Relaxation rate of a birth–death process with saturable gain

A count n = 0, 1, 2, … rises by one at rate b(n) = 3(n + 1)/(n + 2) (saturable gain) and falls by one at rate d(n) = n + 10n/(n² + 16) (decay + substrate-inhibited removal). Bound the generator's gap Δ, with no cut-off on n.

Bounds are rounded outwards (lower ones down, upper ones up), and the constant B in Hardy's inequality is rounded up. Percentages come from the printed bounds.

For any observable f, the differences f(n+1) − f(n) decay under a tridiagonal matrix whose row n is −d(n), a(n) = b(n) + d(n+1), −b(n+1). Constants drop out, so its lowest level is Δ. A positive trial vector with successive ratios v(n) gives Chen's Barta-type bound Δ ≥ inf κ(n), κ = a(n) − d(n)/v(n−1) − b(n+1)v(n).
With v = 1, κ = (n⁶ + 7n⁵ + 36n⁴ + 143n³ + 581n² + 2196n + 1776)/[(n + 3)(n + 2)(n² + 16)(n² + 2n + 17)], and runs 37/34, 79/68, 1.05, 0.95, 0.8981, 0.8808, 0.8814, 0.8897, …. Its least value is at n = 5, so Δ ≥ 0.880.
With v = 21/20, κ = (20n⁷ + 497n⁶ + 3742n⁵ + 17865n⁴ + 68424n³ + 260944n² + 898752n + 677376)/[420(n + 3)(n + 2)(n² + 16)(n² + 2n + 17)], and runs 84/85, 1.12, 1.07, 1.025, 1.02, 1.05, …. Its least value is at n = 0, so Δ ≥ 84/85.

From π(n+1)/π(n) = b(n)/d(n+1), the equilibrium π runs 0.316, 0.299, 0.199, 0.107, 0.049, 0.020, 0.0071, 0.0023, …, with median 1. Hardy's inequality gives Δ ≥ 1/(4B), where B is the largest product of a tail's probability and the resistance Σ1/(πb) between it and the median. From the unrounded π, the largest on each side are 1/b(0) = 2/3 for n = 0 and 0.1854 × 3.904 for n ≥ 3. So Δ ≥ 1/(4 × 0.724) ≥ 0.345.

To force κ ≥ x, take p(n) = b(n+1)v(n) from the pivots p(n) = a(n) − x − b(n)d(n)/p(n−1). Long values of b, d and a are shown to five digits, but used unrounded:
n | b | d | a | p at x = 1.05, rounded down | at 1.06, up
0 | 1.5 | 0 | 105/34 | 2.038 | 2.029
1 | 2 | 27/17 | 5 | 2.391 | 2.375
2 | 2.25 | 3 | 6.45 | 2.576 | 2.548
3 | 2.4 | 4.2 | 7.65 | 2.686 | 2.634
4 | 2.5 | 5.25 | 715/82 | 2.783 | 2.677
5 | 18/7 | 255/41 | 885/91 | 2.928 | 2.692
6 | 2.625 | 93/13 | 1113/104 | 3.238 | 2.667
7 | 8/3 | 105/13 | 35/3 | – | 2.531
8 | 2.7 | 9 | 12.628 | – | 1.967
9 | 30/11 | 963/97 | 4335/319 | – | −1.235
As p(6) ≥ (6/5)b(7), continue with v = 6/5. Then κ(7 + j) − 1.05 ≥ (10j⁷ + 521j⁶ + 11945j⁵ + 155433j⁴ + 1231605j³ + 5904646j² + 15793440j + 18136800)/[60(j + 9)(j + 10)(j² + 14j + 65)(j² + 16j + 80)] ≥ 0, so Δ ≥ 1.05. The pivot −1.235 shows that a finite block has a level at or below 1.06, so Δ ≤ 1.06.

The same two tests, with x optimized:
pivots kept | tail v | Δ ≥ | Δ ≤ | width over the best upper bound | seconds
2 | 21/20 | 1.019 | 2.03 | 96% | 0.3
4 | 11/10 | 1.039 | 1.32 | 27% | 0.3
6 | 21/20 | 1.0572 | 1.115 | 5.5% | 0.3
8 | 21/20 | 1.05812 | 1.0671 | 0.85% | 0.3
10 | 51/50 | 1.05847 | 1.05935 | 0.083% | 0.3
12 | 51/50 | 1.05847 | 1.05854 | 0.0066% | 0.3
14 | 51/50 | 1.05847 | 1.05849 | 0.0019% | 0.3

So 1.05847 ≤ Δ ≤ 1.05849, a width of 0.0019% of the upper bound. Hardy reaches 33% of that bound, and v = 21/20 reaches 93%. The test function n has ⟨b⟩/Var n ≈ 1.976/1.863, about 1.00 times that bound (uncertified).